Squares of spin sums for a Heisenberg magnet on a graph of five sites and seven bonds

Site i has spin sᵢ and spin vector Sᵢ (ħ = 1). Enclose the lowest eigenvalue E₀ of
  (a) H = S₁·S₂ + 4S₁·S₃ + 2S₁·S₄ + S₂·S₅ + 4S₃·S₄ + 2S₃·S₅ + 4S₄·S₅, with all spins 3/2
  (b) H = S₁·S₂ + S₁·S₃ + S₁·S₄ + S₂·S₅ + S₃·S₄ + S₃·S₅ + S₄·S₅, with all spins 2
  (c) H = S₁·S₂ + S₁·S₃ + S₁·S₄ + S₂·S₅ + S₃·S₄ + S₃·S₅ + S₄·S₅, with spin 5/2 on sites 1, 2 and 5; 2 on sites 3 and 4

Bounds are rounded outwards (lower ones down, upper ones up). Percentages come from the rounded numbers as printed, and those for product states are rounded up.

(a) Each Sᵢ² is a number, so any diagonal may be added to the matrix of couplings. The diagonal (5, 2, 5, 5, 5) makes it positive semidefinite:
  2H + 5S₁² + 2S₂² + 5S₃² + 5S₄² + 5S₅² = (1/2)(S₁ + 2S₂ + S₅)² + (1/5)(4S₁ + 5S₃ + 4S₄ + 2S₅)² + (1/5)(−2S₁ + 3S₄ + 4S₅)² + (1/2)(S₁ − S₅)².
So E₀ ≥ −[5·(15/4) + 2·(15/4) + 5·(15/4) + 5·(15/4) + 5·(15/4)]/2 = −165/4 = −41.25. Not every square can vanish:
  (S₁ + 2S₂ + S₅)² ≥ 3. With A = S₁ + S₅ and B = S₂ it equals 2(A + B)² − A² + 2B², which is least when A + B, A and B have the spins 1/2, 2 and 3/2.
  (S₁ − S₅)² ≥ 3. With A = S₁ and B = S₅ it equals −(A + B)² + 2A² + 2B², which is least when the spins are 3, 3/2 and 3/2.
This adds [(1/2)·3 + (1/2)·3]/2, and E₀ ≥ −159/4 = −39.75.

For an upper bound, take coherent spins in a plane, with sites 1 to 5 at 0°, 180°, 150°, 240°, 30°. Each bond gives its coupling times sᵢsⱼ times a cosine. Leaving out any zeros, ⟨H⟩ = (9/4)·(−1) + 9·(−√3/2) + (9/2)·(−1/2) + (9/4)·(−√3/2) + (9/2)·(−1/2) + 9·(−√3/2) = −27/4 − 81√3/8 ≤ −24.2870. For classical vectors of lengths sᵢ the same identity gives H ≥ −99/4, so no product state is more than 2.0% deeper.

To do better, take the state with
  the singlets S₁·S₃ = S₄·S₅ = −15/4
  S₂ᶻ = 3/2
A bond between separate factors of the state gives ⟨Sᵢᶻ⟩⟨Sⱼᶻ⟩. This gives ⟨H⟩ = 4·(−15/4) + 4·(−15/4) = −30.

Hence −39.75 ≤ E₀ ≤ −30, a gap of 33% of the trial energy's depth below the spectrum's mean (at 0). Numerically (uncertified) E₀ ≈ −34.6443, so the lower bound has 52% of the slack.

(b) The diagonal (3, 2, 1, 1, 3) makes the couplings positive semidefinite:
  2H + 3S₁² + 2S₂² + S₃² + S₄² + 3S₅² = (1/2)(S₁ + 2S₂ + S₅)² + (S₁ + S₃ + S₄ + S₅)² + (3/2)(S₁ − S₅)².
So E₀ ≥ −[3·6 + 2·6 + 6 + 6 + 3·6]/2 = −30. Also
  (S₁ + 2S₂ + S₅)² ≥ 4. With A = S₁ + S₅ and B = S₂ it equals 2(A + B)² − A² + 2B², which is least when the spins are 1, 3 and 2.
  (S₁ − S₅)² ≥ 4. With A = S₁ and B = S₅ it equals −(A + B)² + 2A² + 2B², which is least when the spins are 4, 2 and 2.
This adds [(1/2)·4 + (3/2)·4]/2, and E₀ ≥ −26.

For an upper bound, take coherent spins in a plane, with sites 1 to 5 at 0°, 180°, 180°, 180°, 0°. Then ⟨H⟩ = 4·(−1) + 4·(−1) + 4·(−1) + 4·(−1) + 4 + 4·(−1) + 4·(−1) = −20. For classical vectors the same identity gives H ≥ −20, so this is a classical ground state.

To do better, take the state with
  S₁ + S₅ (spin 4) and S₂ + S₃ + S₄ (spin 6) coupled to spin 2 up, with scalar product −28 and ⟨S₁ᶻ⟩ = ⟨S₅ᶻ⟩ = −4/3, ⟨S₂ᶻ⟩ = ⟨S₃ᶻ⟩ = ⟨S₄ᶻ⟩ = 14/9
In a group of sites at its largest spin p, Sᵢ acts as sᵢ/p times the group's spin, and an inner bond gives sᵢsⱼ. The moments follow from a rule: if spins p and q are coupled to total spin S with Sᶻ = S, the first has the mean z component [S(S+1) + p(p+1) − q(q+1)]/(2S + 2). This gives ⟨H⟩ = −14/3 − 14/3 − 14/3 − 14/3 + 4 − 14/3 − 14/3 = −24.

Hence −26 ≤ E₀ ≤ −24, a gap of 8.3% of the trial energy's depth below the spectrum's mean (at 0). Numerically E₀ ≈ −24.0000, so the lower bound has all of the slack.

(c) The diagonal (3, 2, 1, 1, 3) makes the couplings positive semidefinite:
  2H + 3S₁² + 2S₂² + S₃² + S₄² + 3S₅² = (1/2)(S₁ + 2S₂ + S₅)² + (S₁ + S₃ + S₄ + S₅)² + (3/2)(S₁ − S₅)².
So E₀ ≥ −[3·(35/4) + 2·(35/4) + 6 + 6 + 3·(35/4)]/2 = −41. Also
  (S₁ + 2S₂ + S₅)² ≥ 5. With A = S₁ + S₅ and B = S₂ it equals 2(A + B)² − A² + 2B², which is least when the spins are 3/2, 4 and 5/2.
  (S₁ − S₅)² ≥ 5. With A = S₁ and B = S₅ it equals −(A + B)² + 2A² + 2B², which is least when the spins are 5, 5/2 and 5/2.
This adds [(1/2)·5 + (3/2)·5]/2, and E₀ ≥ −36.

For an upper bound, take coherent spins in a plane, with sites 1 to 5 at 0°, 180°, 180°, 180°, 0°. Then ⟨H⟩ = (25/4)·(−1) + 5·(−1) + 5·(−1) + (25/4)·(−1) + 4 + 5·(−1) + 5·(−1) = −57/2 = −28.5. For classical vectors the same identity gives H ≥ −29, so no product state is more than 1.8% deeper.

To do better, take the state with
  S₁ + S₅ (spin 5) and S₂ + S₃ + S₄ (spin 13/2) coupled to spin 3/2 up, with scalar product −75/2 and ⟨S₁ᶻ⟩ = ⟨S₅ᶻ⟩ = −3/2, ⟨S₂ᶻ⟩ = 45/26, ⟨S₃ᶻ⟩ = ⟨S₄ᶻ⟩ = 18/13
This gives ⟨H⟩ = −375/52 − 75/13 − 75/13 − 375/52 + 4 − 75/13 − 75/13 = −67/2 = −33.5.

Hence −36 ≤ E₀ ≤ −33.5, a gap of 7.5% of the trial energy's depth below the spectrum's mean (at 0). Numerically E₀ ≈ −33.5000, so the lower bound has all of the slack.